Grand potential of free fermions on the dice lattice with two types of bond at T = 1

The infinite dice lattice has sites A, B and C in each cell (r₁,r₂). With a bare letter meaning cell 0, the bonds of type 1 are the translates of A–B, A–B(−1,0) and A–B(0,−1); those of type 2 are the translates of B–C, B–C(−1,0) and B–C(0,−1). Spinless fermions hop with the one-particle matrix h, whose elements are −1 on type 1 and −2 on type 2, with site energies −1 on A, C and 1 on B measured from the chemical potential. With Boltzmann's constant 1, bound W = −1/6 − T ln 2 − Ω, where Ω is the grand potential per site.

Bounds are rounded outwards (lower ones down, upper ones up), and the gaps between them come from the printed numbers.

Over h's eigenvalues ε, Ω = ⟨ε⟩/2 − T⟨ln 2cosh(ε/2T)⟩. So W is the mean of g(x) = ln cosh((1/2)√x) over the spectrum of x = h². As a sum of T ln(1 + x/ν²) over Matsubara frequencies ν, g has derivatives of alternating sign. The absolute entries of h map the site weights (3, 7, 6) to (24, 52, 48), at most 8 times as much, so x ≤ 64. The site energies anticommute with the hopping, so x ≥ 1.

Summing the squares in a row of hᵏ gives the diagonal of h²ᵏ.
At A, h²: 4×1² = 4; h⁴: 4×4² + 3×2² + 6×1² = 82; h⁶: 3×26² + 3×10² + 6×5² + 4×4² + 3×2² + 6×1² = 2560; h⁸: 3×128² + 82² + 3×74² + 6×42² + 6×30² + 12×10² + 6×5² = 89638.
At B, h²: 3×2² + 4×1² = 16; h⁴: 16² + 6×5² = 406; h⁶: 3×52² + 3×26² + 3×20² + 16² + 9×10² + 12×5² = 12796; h⁸: 406² + 6×210² + 6×50² + 6×25² = 448186.
At C, h²: 3×2² + 1² = 13; h⁴: 13² + 9×4² + 3×2² = 325; h⁶: 3×52² + 3×20² + 13² + 6×10² + 9×4² + 3×2² = 10237; h⁸: 325² + 6×168² + 3×128² + 3×74² + 6×40² + 6×30² + 6×20² + 6×10² = 358549.

For k = 0, 1, …, the moments mₖ = ⟨xᵏ⟩ begin 1, 11, 271, 8531, 298791, 11105051, 428658811, 16987726571. The means of (64 − x)xᵏ begin 53, 433, 8813, 247193, 8017573, 282064453. Those of (x − 1)xᵏ begin 10, 260, 8260, 290260, 10806260, 417553760, and with both factors 380, 8380, 238380, 7770380.

A Gauss, Radau or Lobatto rule replaces the spectrum by a few weighted nodes with the same moments up to order K, fixing none, one or both ends of x's range as nodes. The others are the roots of a polynomial that is orthogonal under the weight which vanishes at those ends. The rule integrates a Hermite interpolant of g, whose remainder has one sign, so rules with a node at 1 give lower bounds and the others upper bounds.
K = 1: Lobatto gives (53/63) g(1) + (10/63) g(64) ≈ 0.1010487 + 0.5249505, so W ≥ 0.625.
   Gauss gives g(11), so W ≤ 1.001.
K = 2: Radau gives (3/5) g(1) + (2/5) g(26) ≈ 0.072 + 0.745, so W ≥ 0.817.
   Radau gives 0.9493 g(433/53) + (150/2959) g(64) ≈ 0.752 + 0.168, so W ≤ 0.920.
K = 3: Lobatto gives (233/420) g(1) + 0.4303 g(419/19) + 0.01494 g(64) ≈ 0.067 + 0.716 + 0.049, so W ≥ 0.832.
   Gauss, from the roots of x² − 37x + 136, gives 0.7611 g((37 − 5√33)/2) + 0.2389 g((37 + 5√33)/2) ≈ 0.3402 + 0.5199, so W ≤ 0.861.
K = 4: Radau, from the roots of 3x² − 151x + 1448, gives (6/13) g(1) + 0.39194 g((151 − 5√217)/6) + 0.14652 g((151 + 5√217)/6) ≈ 0.0554 + 0.4426 + 0.3470, so W ≥ 0.8450.
   Radau, from the roots of 699x² − 23213x + 73414, gives 0.7213 g(3.540) + 0.27355 g(29.669) + 0.005169 g(64) ≈ 0.2809 + 0.5566 + 0.0171, so W ≤ 0.8546.
K = 5: Lobatto, from the roots of 509x² − 23878x + 207269, gives 0.4430 g(1) + 0.3851 g(11.50) + 0.17047 g(35.413) + 0.001428 g(64) ≈ 0.0532 + 0.3988 + 0.3895 + 0.0047, so W ≥ 0.8462.
   Gauss, from the roots of 6x³ − 363x² + 5233x − 10376, gives 0.6071 g(2.351) + 0.2848 g(18.59) + 0.10813 g(39.557) ≈ 0.1633 + 0.4204 + 0.2653, so W ≤ 0.8490.
K = 6: Radau, from the roots of 44x³ − 3297x² + 70337x − 382584, gives (254/631) g(1) + 0.33743 g(8.3308) + 0.184062 g(25.2261) + 0.075969 g(41.375) ≈ 0.04835 + 0.27139 + 0.33586 + 0.19179, so W ≥ 0.8473.
   Radau, from the roots of 205276x³ − 11679423x² + 154467793x − 277294146, gives 0.579832 g(2.12333) + 0.292157 g(16.7174) + 0.1275012 g(38.05551) + 0.0005094 g(64) ≈ 0.141943 + 0.399618 + 0.305162 + 0.001685, so W ≤ 0.8485.

Gaps are relative to the last row's midpoint, W ≈ 0.848, and some odd K are skipped.
K | W ≥ | W ≤ | gap/W
6 | 0.8473 | 0.8485 | 0.14%
7 | 0.84750 | 0.84779 | 0.034%
8 | 0.84761 | 0.84773 | 0.014%
10 | 0.847635 | 0.847649 | 0.0017%
12 | 0.8476387 | 0.8476402 | 0.00018%
13 | 0.84763887 | 0.84763934 | 5.5×10⁻⁵%
These rules and 20 exact moments took 0.1 s. The high-temperature series begins 11/8 − 271/192 + 8531/2880 − 564383/71680 ≈ −4.948, with growing terms. Over a range of T, K = 8 gives:
T | W ≥ | W ≤
4 | 0.324183 | 0.324184
2 | 0.567963 | 0.567964
1 | 0.84761 | 0.84773
1/2 | 1.0759 | 1.0783
1/4 | 1.2261 | 1.2323

Now reverse the hopping's sign on the A–B(−1,0) bonds.
At A, h²: 4×1² = 4; h⁴: 2×4² + 3×2² + 6×1² = 50; h⁶: 2×18² + 10² + 6² + 2×5² + 2×4² + 4×3² + 5×2² + 6×1² = 928.
At B, h²: 3×2² + 4×1² = 16; h⁴: 16² + 2×5² + 4×3² = 342; h⁶: 2×48² + 44² + 2×18² + 3×16² + 12² + 3×10² + 5×6² + 4×5² + 8×3² + 2×2² = 8764.
At C, h²: 3×2² + 1² = 13; h⁴: 13² + 7×4² + 3×2² = 293; h⁶: 2×48² + 44² + 2×16² + 13² + 12² + 2×10² + 4×6² + 7×4² + 3×2² = 7837.
The moments become 1, 11, 685/3, 5843, 166439, 15166033/3, …, first differing at m₂. With the same K for both models, it takes K = 3 to prove that this lowers Ω, by W ≥ 0.867 against the old bound, W ≤ 0.861.